The spatial extent of NH₂CHCHCHS from density matrices under an energy cap

C₃H₅NS is the planar all-trans zigzag NH₂–CH–CH–CH–S, numbered 1 to 5 in that order. Its chain bonds lie in the yz plane at ±30° to +y, with the even atoms towards +z, and all its angles are 120°. It has N1–C2 = 1.36, C2–C3 = 1.38, C3–C4 = 1.43, C4–S5 = 1.66, N–H = 1.01 and C–H = 1.09 Å. Ĥ is the Coulomb Hamiltonian of 6 π electrons (40 more are frozen) in 5 orbitals: π₁² π₂² π₃² of Hartree–Fock (RHF) in cc-pVDZ, and the 2 virtual π combinations closest to the STO-3G space. Its rounded integrals define a finite-basis problem, not the continuum one. Energies are in mEh, with totals counted from E(RHF) = −568.471 Eh. The Fock levels are π₁ −539 (57% on N1), π₂ −418 (34% on C4), π₃ −289 (45% on S5), π₄ 146 (38% on C4) and π₅ 340 (40% on C3). Percentages are uncertified weights of orbitals on atoms and, below, of vectors in excitations i → a of the RHF determinant (only the largest are listed).

ψ is the lowest of 50 ¹A′ states (in Cs), and A is the spatial extent, Σr² over the 6 active electrons, about the centre of nuclear charge (in a₀²). Operators are projected on these states. Enclose ⟨A⟩ in ψ by semidefinite programs over the 190 elements of the one- and two-electron density matrices, given the electron number N, the spin S and an upper bound U on the energy. Bounds are rounded outwards. Widths are taken from the printed bounds; other table entries, intermediate steps and diagnostics use unrounded values.

The one-electron matrix of A has the rounded eigenvalues 4.22, 6.51, 13.43, 21.9, 31.52. Filling the unrounded ones from either end with 3 pairs gives A₋ = 48.3 ≤ A ≤ A₊ = 133.8. Shell by shell, RHF gives 2×22.902 (π₁) + 2×14.446 (π₂) + 2×17.753 (π₃) ≈ 110.20. Every state has ⟨O†O⟩ ≥ 0 for O ~ aa (D), a†a† (Q) and a†a (G), and ⟨O†O + OO†⟩ ≥ 0 for aaa (T1) and a†aa (T2). For O ~ a†a that keep its spin and spatial symmetry, the eigenstate ψ also obeys 10 Brillouin equations ⟨[Ĥ, O]⟩ = 0 (B) and, being the lowest, stability, ⟨[O†, [Ĥ, O]]⟩ ≥ 0 (St). So ⟨A⟩ lies between the extremes of A over all density matrices that pass these tests and have ⟨Ĥ⟩ ≤ U; no gap is needed. With U = −38.04, from full CI, verified dual solutions give these intervals, whose widths are in units of 0.807, the distance from RHF's 110.202 to the uncertified true 109.395:
conditions | largest block | seconds | energy ≥ | ⟨A⟩ | width
D and occupations ≤ 2 | 15 | 0.081 | −1349 | [66.8, 133.8] | 83
DQ | 15 | 0.10 | −61 | [103.2, 114.1] | 14
DQG | 25 | 0.18 | −41.0 | [107.2, 111.3] | 5.1
DQG + B | 25 | 0.18 | −41.0 | [108.4, 110.1] | 2.1
DQG + T1 + T2 | 125 | 2.0 | −38.052 | [109.27, 109.52] | 0.31
DQG + T1 + T2 + B | 125 | 1.8 | −38.052 | [109.347, 109.442] | 0.12

B removes 59% of the DQG width. It cannot raise the energy bound, since the relaxed set is closed under orbital rotations. T1 and T2 take the distance from that bound to U from 2.96 to 0.012, for which a square-root law predicts a width of 4.1×√(0.012/2.96) ≈ 0.26; it is 0.25. Keeping occupations between 0 and 2, DQG + B gives [108.1, 110.4] without D, [106.4, 110.4] without Q and [105.8, 110.8] without G.

On states of this N and S, with the squares O†O sorted by O's spin, the DQG certificates read, with rounded multipliers, A − 107.2 ⪰ 0.352(U − Ĥ) + squares, whose mean in ψ includes 35% from singlet Q, 33% from singlet G and 14% from singlet D; and 111.3 − A ⪰ 0.336(U − Ĥ) + squares, whose mean in ψ includes 26% from singlet Q, 26% from singlet G and 25% from singlet D. DQG's extreme one-electron density matrices (uncertified) differ most in:
element | of A | at the minimum | in ψ | at the maximum
π₂–π₄ | 6.7 | −0.102 | −0.026 | 0.043
π₃–π₅ | 5.8 | −0.051 | 0.006 | 0.061
π₁–π₄ | 2.17 | −0.046 | −0.017 | 0.009
π₁–π₅ | 1.1 | −0.030 | −0.008 | 0.001
The minimum has |⟨[Ĥ, O]⟩| = 74 for the rotation of π₂ into π₄, and a violated doublet T2 condition, led by a†(π₃) a(π₄) a(π₂). The maximum has |⟨[Ĥ, O]⟩| = 76 for the rotation of π₂ into π₄, and a violated doublet T2 condition, led by a†(π₄) a(π₅) a(π₃).

Looser caps give these intervals, beside the extremes over genuine states under the same cap:
cap U | all ¹A′ states (uncertified) | DQG | DQG + B | DQG + B + St
none | – | [48.3, 133.8] | [51.1, 123.4] | [78.7, 116.7]
0 (RHF) | [101.7, 116.3] | [101.3, 116.5] | [105.3, 112.0] | [105.3, 112.0]
−36.8 (CISD) | [108.1, 110.7] | [106.8, 111.7] | [108.2, 110.2] | [108.2, 110.2]
−38.04 (full CI) | [109.30, 109.49] | [107.2, 111.3] | [108.4, 110.1] | [108.4, 110.1]

Under the RHF and CISD caps, DQG + B gives a narrower interval than perfect knowledge of which density matrices belong to states would. With no cap, B and St leave 44% of DQG's interval, and B alone 85%. The RHF value, 110.2023, is first excluded by DQG + B, and DQG + T1 + T2 + B proves that correlation in this space lowers ⟨A⟩ by 0.760 to 0.856 a₀².